Barta's bound for the XXZ model on a 12-site fragment of the honeycomb lattice

For 12 spins 1/2, H = Σ (SᵢˣSⱼˣ + SᵢʸSⱼʸ + 0.5 SᵢᶻSⱼᶻ) over 12 bonds: 1–2, 1–4, 2–5, 3–4, 3–6, 4–7, 6–8, 7–9, 8–9, 9–11, 10–12, 11–12. Bound the lowest energy E with total Sᶻ = 0, and the step from E to the lowest energy with Sᶻ = 1.

Bounds are rounded outwards (lower ones down, upper ones up) unless marked “about”, and the stars' minima are rounded down. Errors and the step's range come from the printed bounds.

Rotating the sublattice {2,4,6,9,12} by π about z (Marshall) makes every exchange element −1/2, so E ≥ min Hψ/ψ for any ψ > 0 on the 924 configurations with 6 spins down. If a counts antiparallel bonds, ψ = 1 has Hψ/ψ = 1.5 − 0.75a. As a is at most 11 and averages 12×2×6×6/(12×11) = 72/11, −6.75 ≤ E ≤ −3.409.

Take ψ = tᵃ with t = 1.3. Exchanging an antiparallel bond's spins adds −½t^(the change in a) to the diagonal energy. The worst configuration at each a:
a | configurations | down spins of the worst | Hψ/ψ
11 | 8 | {2,3,7,8,10,11} | −1.25 − ½(1 + 4t⁻¹ + 3t⁻² + 3t⁻³) ≥ −4.859
10 | 28 | {2,4,6,7,10,11} | −1 − ½(t + 1 + 5t⁻¹ + 3t⁻²) ≥ −4.961
9 | 76 | {2,3,6,7,10,11} | −0.75 − ½(t² + t + 1 + 5t⁻¹ + t⁻²) ≥ −4.964
8 | 156 | {2,3,7,8,9,10} | −0.5 − ½(t³ + 2t + 2 + 2t⁻¹ + t⁻²) ≥ −4.964
7 | 208 | {2,5,6,7,9,10} | −0.25 − ½(t³ + t² + 2t + 1 + t⁻¹ + t⁻²) ≥ −4.674
6 | 194 | {2,6…10} | −½(2t³ + t² + t + 1 + t⁻¹) ≥ −4.577
5 | 140 | {1,4,7,8,9,10} | 0.25 − ½(2t³ + 2t² + t) ≥ −4.287
4 | 92 | {2,5…9} | 0.5 − ½(2t³ + 2t²) ≥ −3.387
3 | 16 | {1,2,3,4,6,8} | 0.75 − ½(2t³ + t) ≥ −2.097
2 | 6 | {3,4,6,7,8,9} | 1 − ½(2t³) ≥ −1.197
So E ≥ −4.964. Raising t worsens the row a = 8, and lowering it a = 9. Numerically, those values of a hold 25% and 28% of the true state's weight.

For comparison, a star of d bonds with Sᶻ = m has its lowest level at −Δ/4 − ½√((d+1)²/4 + (Δ² − 1)m²) if |m| ≤ (d − 1)/2, where Δ = 0.5 is the zz coupling. Its polarized states, at Δd/4, lie higher. H is the sum of the stars of 2 and 3 bonds around {2,4,6,9,12}, with the minima −0.125 − ½√(1.5² − 0.75×0.5²) and −0.125 − 4/4, so E ≥ −3×0.844 − 2×1.125 = −4.782.

The eigenvector certifies −4.44647 ≤ E ≤ −4.44646. Barta's and Rayleigh's bounds, each optimized, with parameters counted after symmetry and errors relative to that upper end:
  tᵃ (1 parameter): −4.964 (12%) and −4.270 (4.0%)
  a factor per bond (6 parameters): −4.798 (7.9%) and −4.362 (1.9%)
  + pairs at distance 2 (14 parameters): −4.636 (4.3%) and −4.430 (0.37%)
  + all pairs (29 parameters, 0.1 s): −4.508 (1.4%) and −4.4440 (0.055%)
Rayleigh's best t is about 1.467, and at its unrounded value Barta's bound is about −5.8.

With 5 spins down, such functions give [−4.456, −4.3602]. So by them alone the step lies between −4.456 + 4.444 = −0.012 and −4.3602 + 4.508 = 0.1478, which doesn't even show its sign. That sector's eigenvector certifies [−4.36713, −4.36712], and the two eigenvectors narrow the difference to [0.07933, 0.07935].